Anticommutation bounds for the Kitaev model on a trivalent cage of 2 triangles, 3 quadrilaterals, 2 pentagons and 2 heptagons

With Pauli matrices X, Y, Z on 14 sites, H is the sum of
−3XᵢXⱼ on i–j = 1–5, 2–3, 4–12, 6–9, 7–8, 10–11, 13–14
−YᵢYⱼ on i–j = 1–2, 3–4, 5–6, 7–14, 8–9, 10–13, 11–12
−ZᵢZⱼ on i–j = 1–3, 2–11, 4–5, 6–7, 8–14, 9–10, 12–13
Bound its lowest eigenvalue E₀.

Bounds are rounded outwards (lower ones down, upper ones up). Percentages come from the printed bounds.

The 21 terms alone give E₀ ≥ −7×3 − 14×1 = −35. If strings P anticommute in pairs, (Σ cP)² = Σ c². Split H into such groups, and add up their minima:
  −3X₁X₅ − Y₅Y₆ ≥ −√10
  −3X₂X₃ − Y₁Y₂ − Z₁Z₃ ≥ −√11
  −3X₄X₁₂ − Y₃Y₄ − Z₄Z₅ ≥ −√11
  −3X₆X₉ − Y₈Y₉ − Z₉Z₁₀ ≥ −√11
  −3X₇X₈ − Y₇Y₁₄ − Z₈Z₁₄ ≥ −√11
  −3X₁₀X₁₁ − Y₁₁Y₁₂ − Z₂Z₁₁ ≥ −√11
  −3X₁₃X₁₄ − Y₁₀Y₁₃ − Z₁₂Z₁₃ ≥ −√11
  −Z₆Z₇ ≥ −1
So E₀ ≥ −√10 − 6×√11 − 1 ≥ −24.063.

Halving some terms between two groups does better:
  −1.5X₁X₅ − 0.5Y₁Y₂ − 0.5Z₁Z₃ ≥ −√2.75
  −1.5X₁X₅ − 0.5Y₅Y₆ − 0.5Z₄Z₅ ≥ −√2.75
  −1.5X₂X₃ − 0.5Y₁Y₂ − 0.5Z₂Z₁₁ ≥ −√2.75
  −1.5X₂X₃ − 0.5Y₃Y₄ − 0.5Z₁Z₃ ≥ −√2.75
  −1.5X₄X₁₂ − 0.5Y₃Y₄ − 0.5Z₄Z₅ ≥ −√2.75
  −1.5X₄X₁₂ − 0.5Y₁₁Y₁₂ − 0.5Z₁₂Z₁₃ ≥ −√2.75
  −1.5X₆X₉ − 0.5Y₅Y₆ − 0.5Z₆Z₇ ≥ −√2.75
  −1.5X₆X₉ − 0.5Y₈Y₉ − 0.5Z₉Z₁₀ ≥ −√2.75
  −1.5X₇X₈ − 0.5Y₇Y₁₄ − 0.5Z₆Z₇ ≥ −√2.75
  −1.5X₇X₈ − 0.5Y₈Y₉ − 0.5Z₈Z₁₄ ≥ −√2.75
  −1.5X₁₀X₁₁ − 0.5Y₁₀Y₁₃ − 0.5Z₉Z₁₀ ≥ −√2.75
  −1.5X₁₀X₁₁ − 0.5Y₁₁Y₁₂ − 0.5Z₂Z₁₁ ≥ −√2.75
  −1.5X₁₃X₁₄ − 0.5Y₇Y₁₄ − 0.5Z₈Z₁₄ ≥ −√2.75
  −1.5X₁₃X₁₄ − 0.5Y₁₀Y₁₃ − 0.5Z₁₂Z₁₃ ≥ −√2.75
So E₀ ≥ −14×√2.75 ≥ −23.217.

From above, take a stabilizer state with X₁X₅ = X₂X₃ = X₄X₁₂ = X₆X₉ = X₇X₈ = X₁₀X₁₁ = X₁₃X₁₄ = +1. The other 14 terms average 0, as each anticommutes with one of these (Y₁Y₂ with X₁X₅, Y₃Y₄ with X₂X₃, Y₅Y₆ with X₁X₅, Y₇Y₁₄ with X₇X₈, Y₈Y₉ with X₆X₉, Y₁₀Y₁₃ with X₁₀X₁₁, Y₁₁Y₁₂ with X₄X₁₂, Z₁Z₃ with X₁X₅, …). So E₀ ≤ −7×3 = −21.

A Lanczos vector on 16,384 states certifies E₀ ≤ −22.35948. Relative to that upper bound, the groups are 3.8% off and the stabilizer state 6.1%. A moment bound minimizes ⟨H⟩ requiring only ⟨O†O⟩ ≥ 0, for O in the span of 1 and:
  the 42 single Paulis (21 moments after symmetry): no gain over −35
  the 21 terms, knowing only which anticommute (Lovász): E₀ ≥ −23.217, 3.8% off
  the terms, with their true products (189 moments): E₀ ≥ −23.217, 3.8% off
  + all strings on a site or bond (326 moments, 0.2 s): E₀ ≥ −23.217, 3.8% off
  + products of touching terms (889 moments, 0.5 s): E₀ ≥ −22.418, 0.26% off
  + products of any two terms (3694 moments, 21 s): E₀ ≥ −22.3625, 0.014% off

Uncertified means of each type of term:
term | Lovász | last relaxation | a ground state
XX | 0.905 | 0.934 | 0.934
YY | 0.301 | 0.197 | 0.197
ZZ | 0.302 | 0.198 | 0.195